A sum of squares for free fermions on a graph of six sites and eight bonds

The c are fermion operators, and n = c†c. There are N particles. Enclose the lowest eigenvalue E₀ of
  (a) H = −n₂ − (c†₁c₂ + c†₂c₃ + c†₂c₄ + c†₂c₅ + c†₂c₆ + c†₄c₅ + c†₄c₆ + c†₅c₆ + h.c.); N = 3
  (b) H = −2n₄ − 2n₅ − 2n₆ − (3c†₁c₂ − c†₂c₃ + 2c†₂c₄ + 2c†₂c₅ + 2c†₂c₆ − c†₄c₅ − c†₄c₆ + 2c†₅c₆ + h.c.); N = 4

Bounds are rounded outwards (lower ones down, upper ones up). Unless stated otherwise, percentages come from the rounded numbers as printed.

(a) The aim is to write the energy as a constant plus squares A†A, whose means cannot be negative. H is unchanged by complex conjugation and the site permutations (4 5 6), (1 3) and (4 5). Average the ground state over the group that these generate, and write ≃ between operators that then have equal means. Then H ≃ −n₂ − 4c†₁c₂ − 6c†₂c₄ − 6c†₄c₅. Take
  A₁ = c₁ − c₂ + c₃
    A₁†A₁ = n₁ + n₂ + n₃ − (c†₁c₂ − c†₁c₃ + c†₂c₃ + h.c.) ≃ 2n₁ + n₂ − 4c†₁c₂ + 2c†₁c₃
  A₂ = c†₁ + 7c†₂ + 10c†₃
    A₂†A₂ = 150 − n₁ − 49n₂ − 100n₃ − (7c†₁c₂ + 10c†₁c₃ + 70c†₂c₃ + h.c.) ≃ 150 − 101n₁ − 49n₂ − 154c†₁c₂ − 20c†₁c₃
  A₃ = c†₂ + c†₄ + c†₅ + c†₆
    A₃†A₃ = 4 − n₂ − n₄ − n₅ − n₆ − (c†₂c₄ + c†₂c₅ + c†₂c₆ + c†₄c₅ + c†₄c₆ + c†₅c₆ + h.c.) ≃ 4 − n₂ − 3n₄ − 6c†₂c₄ − 6c†₄c₅
  (Σn − 3) ≃ −3 + 2n₁ + n₂ + 3n₄, whose mean is 0
Let W = 13A₁†A₁ + 2A₂†A₂ + 90A₃†A₃ + 90(Σn − 3), and compare it with the energy term by term:
operator | coefficient in W | in 90H
c†₁c₂ | 13·(−4) + 2·(−154) = −360 | −360
c†₂c₄ | 90·(−6) = −540 | −540
c†₄c₅ | 90·(−6) = −540 | −540
n₂ | 13 + 2·(−49) + 90·(−1) + 90 = −85 | −90
n₁ | 13·2 + 2·(−101) + 90·2 = 4 | 0
c†₁c₃ | 13·2 + 2·(−20) = −14 | 0
n₄ | 90·(−3) + 90·3 = 0 | 0
1 | 2·150 + 90·4 + 90·(−3) = 390 | 0
So 90H ≃ W − 390 − 4n₁ − 5n₂ + 14c†₁c₃. As ⟨W⟩ ≥ 0 and products of n's have means in [0, 1] and the other terms in [−½, ½], E₀ ≥ (−390 − 4 − 5 − 7)/90 = −203/45 ≥ −4.5112.

For an upper bound, take the state (unnormalized; a ket lists its sites' occupations, and its own creation operators stand in the order of those sites):
  4|111000⟩ − 3|110100⟩ − 3|110010⟩ − 3|110001⟩ − 4|101100⟩ − 4|101010⟩ − 4|101001⟩ − 3|011100⟩ − 3|011010⟩ − 3|011001⟩ on sites 1, 2, 3, 4, 5 and 6, with ⟨c†₁c₂⟩ = ⟨c†₂c₃⟩ = 18/59, ⟨c†₂c₄⟩ = ⟨c†₂c₅⟩ = ⟨c†₂c₆⟩ = 8/59, ⟨c†₄c₅⟩ = ⟨c†₄c₆⟩ = ⟨c†₅c₆⟩ = 17/59, ⟨n₂⟩ = 35/59
This gives −4·(18/59) − 6·(8/59) − 6·(17/59) = −222/59 from the hopping and −35/59 from the site terms. So ⟨H⟩ = −257/59 ≤ −4.3559.

Hence −4.5112 ≤ E₀ ≤ −4.3559, a gap of 4.1% of the energy that the trial state gains by hopping (3.763). Numerically (uncertified) E₀ ≈ −4.3615, so the lower bound has 96% of the slack. Of the unrounded lower bound's slack in the ground state, in shares rounded to add up, the squares in turn hold 39%, 7%, 3%, and the leftover terms 51%.

(b) H is unchanged by complex conjugation and the site permutation (5 6). Average the ground state over the group that these generate, and write ≃ between operators that then have equal means. Then H ≃ −2n₄ − 4n₅ − 6c†₁c₂ + 2c†₂c₃ − 4c†₂c₄ − 8c†₂c₅ + 4c†₄c₅ − 4c†₅c₆. Take
  A₁ = 3c₁ − 4c₂ − c₃ + 2c₄ + c₅ + c₆
    A₁†A₁ = 9n₁ + 16n₂ + n₃ + 4n₄ + n₅ + n₆ − (12c†₁c₂ + 3c†₁c₃ − 6c†₁c₄ − 3c†₁c₅ − 3c†₁c₆ − 4c†₂c₃ + 8c†₂c₄ + 4c†₂c₅ + 4c†₂c₆ + 2c†₃c₄ + c†₃c₅ + c†₃c₆ − 2c†₄c₅ − 2c†₄c₆ − c†₅c₆ + h.c.) ≃ 9n₁ + 16n₂ + n₃ + 4n₄ + 2n₅ − 24c†₁c₂ − 6c†₁c₃ + 12c†₁c₄ + 12c†₁c₅ + 8c†₂c₃ − 16c†₂c₄ − 16c†₂c₅ − 4c†₃c₄ − 4c†₃c₅ + 8c†₄c₅ + 2c†₅c₆
  A₂ = 2c†₂ + 3c†₅ + 3c†₆
    A₂†A₂ = 22 − 4n₂ − 9n₅ − 9n₆ − (6c†₂c₅ + 6c†₂c₆ + 9c†₅c₆ + h.c.) ≃ 22 − 4n₂ − 18n₅ − 24c†₂c₅ − 18c†₅c₆
  A₃ = 2c†₄ − c†₅ − c†₆
    A₃†A₃ = 6 − 4n₄ − n₅ − n₆ + (2c†₄c₅ + 2c†₄c₆ − c†₅c₆ + h.c.) ≃ 6 − 4n₄ − 2n₅ + 8c†₄c₅ − 2c†₅c₆
  A₄ = 6c†₁ + 7c†₂ − 2c†₃ + 4c†₄ + 2c†₅ + 2c†₆
    A₄†A₄ = 113 − 36n₁ − 49n₂ − 4n₃ − 16n₄ − 4n₅ − 4n₆ − (42c†₁c₂ − 12c†₁c₃ + 24c†₁c₄ + 12c†₁c₅ + 12c†₁c₆ − 14c†₂c₃ + 28c†₂c₄ + 14c†₂c₅ + 14c†₂c₆ − 8c†₃c₄ − 4c†₃c₅ − 4c†₃c₆ + 8c†₄c₅ + 8c†₄c₆ + 4c†₅c₆ + h.c.) ≃ 113 − 36n₁ − 49n₂ − 4n₃ − 16n₄ − 8n₅ − 84c†₁c₂ + 24c†₁c₃ − 48c†₁c₄ − 48c†₁c₅ + 28c†₂c₃ − 56c†₂c₄ − 56c†₂c₅ + 16c†₃c₄ + 16c†₃c₅ − 32c†₄c₅ − 8c†₅c₆
Let W = 4A₁†A₁ + 5A₂†A₂ + 15A₃†A₃ + A₄†A₄:
operator | in W | in 30H
c†₁c₂ | 4·(−24) − 84 = −180 | −180
c†₂c₃ | 4·8 + 28 = 60 | 60
c†₂c₄ | 4·(−16) − 56 = −120 | −120
c†₂c₅ | 4·(−16) + 5·(−24) − 56 = −240 | −240
c†₄c₅ | 4·8 + 15·8 − 32 = 120 | 120
c†₅c₆ | 4·2 + 5·(−18) + 15·(−2) − 8 = −120 | −120
n₄ | 4·4 + 15·(−4) − 16 = −60 | −60
n₅ | 4·2 + 5·(−18) + 15·(−2) − 8 = −120 | −120
n₁ | 4·9 − 36 = 0 | 0
c†₁c₃ | 4·(−6) + 24 = 0 | 0
c†₁c₄ | 4·12 − 48 = 0 | 0
c†₁c₅ | 4·12 − 48 = 0 | 0
n₂ | 4·16 + 5·(−4) − 49 = −5 | 0
n₃ | 4 − 4 = 0 | 0
c†₃c₄ | 4·(−4) + 16 = 0 | 0
c†₃c₅ | 4·(−4) + 16 = 0 | 0
1 | 5·22 + 15·6 + 113 = 313 | 0
So 30H ≃ W − 313 + 5n₂. Thus E₀ ≥ −313/30 ≥ −10.4334.

For an upper bound, take the state:
  4|111100⟩ − 3|111010⟩ − 3|111001⟩ − 2|110110⟩ − 2|110101⟩ + 7|101110⟩ + 7|101101⟩ + 5|011110⟩ + 5|011101⟩ on sites 1, 2, 3, 4, 5 and 6, with ⟨c†₁c₂⟩ = 7/19, ⟨c†₂c₃⟩ = −14/95, ⟨c†₂c₄⟩ = 21/95, ⟨c†₂c₅⟩ = ⟨c†₂c₆⟩ = 14/95, ⟨c†₄c₅⟩ = ⟨c†₄c₆⟩ = −6/95, ⟨c†₅c₆⟩ = ⟨n₅⟩ = ⟨n₆⟩ = 87/190, ⟨n₄⟩ = 86/95
This gives −6·(7/19) + 2·(−14/95) − 4·(21/95) − 8·(14/95) + 4·(−6/95) − 4·(87/190) = −632/95 from the hopping and −2·(86/95) − 4·(87/190) = −346/95 from the site terms. So ⟨H⟩ = −978/95 ≤ −10.2947.

Hence −10.4334 ≤ E₀ ≤ −10.2947, a gap of 2.1% of the energy that the trial state gains by hopping (6.653). Numerically E₀ ≈ −10.3032, so the lower bound has 94% of the slack. The squares hold 21%, 4%, 12%, 3%, and the leftover terms 60%.